Cluster expansion of a lattice gas on the half-garnet lattice: how to share the energy among clusters

The infinite half-garnet lattice has sites (3,0,−2), (2,1,0), (−2,3,0), (0,2,1), (1,0,2), (0,−2,3), repeated with periods (4,4,4), (4,−4,4) and (−4,4,4), with metric R² = x² + y² + z². Each site has an occupation n = 0 or 1, and H = Σ V nᵢnⱼ + Σ W nᵢnⱼnₖ − Σ μ nᵢ, counting each pair once, with couplings labelled by symmetry class. W₁ acts on every image of the equilateral triangle (2,1,0), (0,2,1), (1,0,2) (2/3 per site). W₂ acts on every image of the triangle (2,1,0), (−2,3,0), (0,2,1) (2 per site).

class | R² | example | pairs per site
1 | 6 | (2,1,0) to (0,2,1) | 2
2 | 20 | (2,1,0) to (−2,3,0) | 2

Bound the ground-state energy per site, E₀, for (V₁, V₂, W₁, W₂, μ) = (5, −1, −1, 3, 22), (4, 2, 2, −1, 9) and (3, 1, 1, −1, 1).

With spatial averages θ = ⟨n⟩, P = ⟨nᵢnⱼ⟩ and T = ⟨nᵢnⱼnₖ⟩, the energy per site is E = 2V₁P₁ + 2V₂P₂ + (2/3)W₁T₁ + 2W₂T₂ − μθ. If a cluster's energy ε averages to E over its symmetry images, then E₀ ≥ min ε. Equal shares divide each coefficient by the number of such terms in the cluster. Optimized shares, from a linear program, move weight between terms that are congruent under the lattice's symmetries. Consistent marginals also allow differences of congruent products that are not in H, which average to zero too. Every bound is checked exactly on all states. The clusters need not be nested, and a site's letter also stands for its value.

sites | cluster | terms in θ, P₁, P₂, T₁, T₂ | states up to symmetry
5 | a (3,0,−2), b (4,2,−1), c (2,1,0), d (0,2,1), e (1,0,2) | 5, 6, 2, 2, 2 | 14
6 | a (3,0,−2), b (2,1,0), c (−2,3,0), d (0,2,1), e (1,0,2), f (0,−2,3) | 6, 6, 3, 1, 3 | 24
7 | a (3,0,−2), b (−3,4,−2), c (2,1,0), d (−2,3,0), e (0,2,1), f (1,0,2), g (−1,4,2) | 7, 8, 4, 2, 4 | 72
9 | a (3,0,−2), b (4,2,−1), c (2,1,0), d (−2,3,0), e (0,2,1), f (1,0,2), g (−1,4,2), k (0,−2,3), l (2,−1,4) | 9, 12, 6, 4, 6 | 104
11 | a (3,0,−2), b (4,2,−1), c (2,1,0), d (−2,3,0), e (6,3,0), f (0,2,1), g (−1,−4,2), k (1,0,2), l (−1,4,2), m (0,−2,3), o (2,−1,4) | 11, 14, 8, 4, 8 | 1056

The 5-site cluster can be checked by hand. The table below lists its states up to symmetry, with their sums of the terms in θ, P₁, P₂, T₁, T₂, and their energies.
For (5, −1, −1, 3, 22), equal shares for (θ, P₁, P₂, T₁, T₂) are (−22/5, 5/3, −1, −1/3, 3), which gives ε₁ ≥ −244/15. Adding (32/15)(ab + de) − (16/15)(ac + bc + cd + ce), which averages to 0, gives ε₁′ ≥ −12.
For (4, 2, 2, −1, 9), equal shares are (−9/5, 4/3, 2, 2/3, −1), which gives ε₂ ≥ −18/5. Adding (3/10)(a + b + d + e) − (6/5)c − (1/3)(ab + de) + (1/6)(ac + bc + cd + ce), which averages to 0, gives ε₂′ ≥ −3.
For (3, 1, 1, −1, 1), equal shares are (−1/5, 1, 1, 1/3, −1), which gives ε₃ ≥ −2/5. Adding (1/30)(a + b + d + e) − (2/15)c, which averages to 0, gives ε₃′ ≥ −1/3.

abcde | sums of its terms | 15ε₁ | 15ε₁′ | 15ε₂ | 6ε₂′ | 15ε₃ | 6ε₃′
00000 | 0, 0, 0, 0, 0 | 0 | 0 | 0 | 0 | 0 | 0
00001 | 1, 0, 0, 0, 0 | −66 | −66 | −27 | −9 | −3 | −1
00011 | 2, 1, 0, 0, 0 | −107 | −75 | −34 | −12 | 9 | 4
00100 | 1, 0, 0, 0, 0 | −66 | −66 | −27 | −18 | −3 | −2
00101 | 2, 1, 0, 0, 0 | −107 | −123 | −34 | −18 | 9 | 3
00111 | 3, 3, 0, 1, 0 | −128 | −128 | −11 | −8 | 41 | 16
01001 | 2, 0, 0, 0, 0 | −132 | −132 | −54 | −18 | −6 | −2
01010 | 2, 0, 1, 0, 0 | −147 | −147 | −24 | −6 | 9 | 4
01011 | 3, 1, 1, 0, 0 | −188 | −156 | −31 | −9 | 21 | 9
01101 | 3, 2, 0, 0, 0 | −148 | −180 | −41 | −18 | 21 | 8
01110 | 3, 2, 1, 0, 1 | −118 | −150 | −26 | −12 | 21 | 8
01111 | 4, 4, 1, 1, 1 | −139 | −155 | −3 | −2 | 53 | 21
11011 | 4, 2, 2, 0, 0 | −244 | −180 | −8 | 0 | 48 | 20
11111 | 5, 6, 2, 2, 2 | −130 | −130 | 35 | 14 | 85 | 34

For (5, −1, −1, 3, 22), take vacancies only at (0,−2,−5), (3,0,−2), (−3,4,−2), (−6,1,0), (6,3,0), (0,2,1), (2,−1,4), (−2,5,4), with periods (0,8,0), (8,0,8), (8,0,−8) (24-site cell, space group P4₃22). Its moments (θ, P₁, P₂, T₁, T₂) are (2/3, 1/3, 5/12, 0, 1/12), so E₀ ≤ −35/3. The table gives a lowest state of each cluster under equal shares, and its lower bounds. Gaps, in brackets, are relative to the ordering energy (a uniformly random configuration’s energy minus this one’s), −25/3 + 35/3 = 10/3. Consistent marginals gain nothing over optimized shares on these clusters.

sites | lowest state | equal | optimized
5 | 11011 | −244/15 (138%) | −12 (10%)
6 | 101011 | −41/3 (60%) | −12 (10%)
7 | 1100011 | −197/14 (72%) | −12 (10%)
9 | 110101111 | −124/9 (63%) | −12 (10%)
11 | 10111010111 | −389/28 (67%) | −12 (10%)

So −12 ≤ E₀ ≤ −35/3. On 5 sites equal shares pick 11011, which, averaged over the cluster's symmetries, gives ⟨ac⟩ = 0 but ⟨ab⟩ = 1, although these are congruent.

For (4, 2, 2, −1, 9), take particles only at (1,0,−6), (9,0,−6), (0,6,−5), (2,7,−4), (2,−7,0), (−6,1,0), (2,1,0), (10,1,0), (−2,11,0), (8,−6,1), (−8,2,1), (0,2,1), (8,2,1), (7,−4,2), (1,8,2), (0,−10,3), (0,−2,3), (−5,0,6), (3,0,6), (−2,3,8), (0,−2,11), (2,−1,12), with periods (4,4,4), (8,8,−16), (8,−16,8) (54-site cell, space group C2). Its moments are (11/27, 5/54, 1/27, 0, 0), so E₀ ≤ −25/9. Gaps, in brackets, are relative to the ordering energy, −19/12 + 25/9 = 43/36. Consistent marginals gain nothing over optimized shares on these clusters.

sites | lowest state | equal | optimized
5 | 01001 | −18/5 (69%) | −3 (19%)
6 | 101001 | −9/2 (144%) | −3 (19%)
7 | 1100100 | −27/7 (90%) | −3 (19%)
9 | 110100111 | −4 (102%) | −3 (19%)
11 | 10001110101 | −334/77 (131%) | −3 (19%)

So −3 ≤ E₀ ≤ −25/9. On 5 sites equal shares pick 01001, which gives ⟨c⟩ = 0 but ⟨a⟩ = 1/2.

For (3, 1, 1, −1, 1), take particles only at (7,4,−6), (0,−2,−5), (0,6,−5), (3,0,−2), (−3,4,−2), (3,8,−2), (−6,−7,0), (10,1,0), (0,−6,1), (−8,2,1), (0,2,1), (8,10,1), (7,4,2), (−6,−1,4), (2,−1,4), (2,7,4), (−3,−4,6), (−2,3,8), (1,0,10), with periods (4,4,12), (−4,12,4), (16,8,−8) (72-site cell, space group C2). Its moments are (19/72, 0, 0, 0, 0), so E₀ ≤ −19/72. Gaps, in brackets, are relative to the ordering energy, 4/3 + 19/72 = 115/72. Consistent marginals gain nothing over optimized shares on these clusters. An entry “same” repeats the bound to its left.

sites | lowest state | equal | optimized
5 | 01001 | −2/5 (8.5%) | −1/3 (4.3%)
6 | 101001 | −1/2 (15%) | −1/3 (4.3%)
7 | 1100100 | −3/7 (10%) | −1/3 (4.3%)
9 | 001000110 | −1/3 (4.3%) | same
11 | 10001010101 | −5/11 (12%) | −1/3 (4.3%)

So −1/3 ≤ E₀ ≤ −19/72.

The linear programs for the two largest clusters took 0.06 s on 9 sites and 0.7 s on 11 sites.